Building a superpotential for the sech well in two dimensions, one function at a time

In the continuum in two dimensions, H = −∇² + V(r) (ħ = 1, mass ½), with V(r) = −120 sech(r). Bound the lowest level E with m = 0 and with |m| = 1 by factorizing H. Errors are relative to the binding energy.

Bounds are rounded outwards (lower ones down, upper ones up). Errors come from the printed numbers, unless stated otherwise; those marked "under" are worst cases, rounded up.

For m = 0 and any φ(r), let A = d/dr − 1/(2r) + φ. On reduced radial functions H = A†A + L, where L = V + φ′ + φ/r − φ², so E ≥ inf L (Barta), as A†A ≥ 0. If the solution of Au = 0 has a finite norm and energy, it gives the upper bound ⟨L⟩. Maximizing inf L is a convex problem. Of 27 candidate terms, each step adds the one that does best and can be rounded and proved in interval arithmetic, with near ties going to the shorter formula. A few of the others, picked by rank, are compared with it, using unrounded and uncertified optima. The tables give each step's bounds, L at a few radii, and the time to round and prove the lower bound. Errors are measured from the middle of the node count's interval.

1. Alone, r/√(1 + r²) leaves an error of 0.44%. Using r/(1 + r²) instead would make it 2.7 times as large, and using r e^(−r²) instead would make it 3.2 times as large. With φ = 7.4r/√(1 + r²), L = 14.8/√(1 + r²) − 54.76r²/(1 + r²) − 7.4r²/(1 + r²)^(3/2) − 120 sech(r) ≥ −105.78, tightest at r ≈ 0.36. Here u = √r exp(−7.4√(1 + r²)).
2. Adding r e^(−4r²) removes 75% of the error. That gain would be 91% as large with r/√(0.25 + r²), under 1% with 1/√r and under 1% with a constant. With φ = 8r/√(1 + r²) − 0.71r e^(−4r²), L = 16/√(1 + r²) − 64r²/(1 + r²) − 8r²/(1 + r²)^(3/2) − 120 sech(r) − 1.42e^(−4r²) + 5.68r²e^(−4r²) + 11.36r²e^(−4r²)/√(1 + r²) − 0.5041r²e^(−8r²) ≥ −105.43, tightest at r ≈ 0 and 0.48. Here u = √r exp(−8√(1 + r²) − 0.08875e^(−4r²)).
3. Adding r e^(−r²) removes 94% of the error. That gain would be 56% as large with r/(1 + r²), 15% with e^(−r) and under 1% with 1/r. With φ = 9.887r/√(1 + r²) − 0.306r e^(−4r²) − 2.2404r e^(−r²), φ′ = 9.887/(1 + r²)^(3/2) + 0.306(8r² − 1)e^(−4r²) + 2.2404(2r² − 1)e^(−r²) and L ≥ −105.319, tightest at r ≈ 0, 0.46 and 1.3.
4. Adding r/√(0.25 + r²) removes 64% of the error. That gain would be 99.7% as large with r/(0.25 + r²). With φ = 9.7r/√(1 + r²) − 0.417r e^(−4r²) − 2.269r e^(−r²) + 0.16537r/√(0.25 + r²), φ′ = 9.7/(1 + r²)^(3/2) + 0.417(8r² − 1)e^(−4r²) + 2.269(2r² − 1)e^(−r²) + 0.33074/(1 + 4r²)^(3/2) and L ≥ −105.3147, tightest at r ≈ 0.21, 0.55 and 1.3.

A validated node count gives −105.312280 < E < −105.312279.
step | lower | error | upper | error | L(0.03) | L(0.15) | L(0.31) | L(0.52) | L(0.9) | time
1 | −105.78 | 0.44% | −105.276 | 0.034% | −105.21 | −105.39 | −105.74 | −105.34 | −99.70 | 50 ms
2 | −105.43 | 0.11% | −105.3070 | 0.0050% | −105.42 | −105.38 | −105.36 | −105.41 | −102.75 | 70 ms
3 | −105.319 | 0.0064% | −105.3122738 | 5.4×10⁻⁶% | −105.3186 | −105.3154 | −105.3146 | −105.3169 | −105.2128 | 0.2 s
4 | −105.3147 | 0.0023% | −105.3122785 | under 2×10⁻⁶% | −105.3107 | −105.3139 | −105.3133 | −105.3144 | −105.2623 | 0.3 s

Refitting without one term multiplies the final unrounded error by 59 (r/√(1 + r²)), 11 (r e^(−4r²)), 32 (r e^(−r²)) and 2.9 (r/√(0.25 + r²)). At step 4 the dual optimum (uncertified), the lowest-energy distribution that these terms can't rule out, puts probabilities 0.616, 0.379 and 0.005 at r ≈ 0.211, 0.535 and 1.31. Its ⟨r⟩ ≈ 0.339 and ⟨V⟩ ≈ −112 compare with the true 0.335 and −112.

For |m| = 1, L = V + φ′ + 3φ/r − φ².

1. Alone, r/(4 + r²) leaves an error of 0.20%. Using r e^(−0.25r²) instead would make it 1.4 times as large, and using r/√(1 + r²) instead would make it 4.4 times as large. With φ = 28.7r/(4 + r²), L = 114.8/(4 + r²) − 120 sech(r) − 881.09r²/(4 + r²)² ≥ −91.61, tightest at r ≈ 0.53. Here u = r^(3/2) (4 + r²)^(−14.35).
2. Adding r/√(4 + r²) removes 91% of the error. That gain would be 88% as large with r e^(−r²). With φ = 18.5r/(4 + r²) + 5.026r/√(4 + r²), L = 20.104/√(4 + r²) + 74/(4 + r²) − 25.260676r²/(4 + r²) − 190.988r²/(4 + r²)^(3/2) − 120 sech(r) − 379.25r²/(4 + r²)² ≥ −91.448, tightest at r ≈ 0 and 0.66. Here u = r^(3/2) (4 + r²)^(−9.25) exp(−5.026√(4 + r²)).
3. Adding r/√(1 + r²) removes 92% of the error. That gain would be 98% as large with r/(1 + r²). With φ = 12.7r/(4 + r²) + 6.75r/√(4 + r²) + 0.5934r/√(1 + r²), φ′ = −12.7(2 + r)(r − 2)/(4 + r²)² + 27/(4 + r²)^(3/2) + 0.5934/(1 + r²)^(3/2) and L ≥ −91.4329, tightest at r ≈ 0.43 and 0.80.

A validated node count gives −91.4316273 < E < −91.4316272.
step | lower | error | upper | error | L(0.1) | L(0.32) | L(0.5) | L(0.72) | L(1) | time
1 | −91.61 | 0.20% | −91.4262 | 0.0059% | −91.32 | −91.49 | −91.60 | −91.41 | −90.05 | 40 ms
2 | −91.448 | 0.018% | −91.431543 | 0.000092% | −91.446 | −91.435 | −91.439 | −91.445 | −91.280 | 0.1 s
3 | −91.4329 | 0.0014% | −91.4316259 | 1.5×10⁻⁶% | −91.4274 | −91.4321 | −91.4327 | −91.4325 | −91.4228 | 0.2 s

At step 3 the dual optimum (uncertified), the lowest-energy distribution that these terms can't rule out, puts probabilities 0.72 and 0.28 at r ≈ 0.41 and 0.81. Its ⟨r⟩ ≈ 0.522 and ⟨V⟩ ≈ −105 compare with the true 0.518 and −105.

These factorizations alone put the excitation energy between 13.8793 and 13.8831.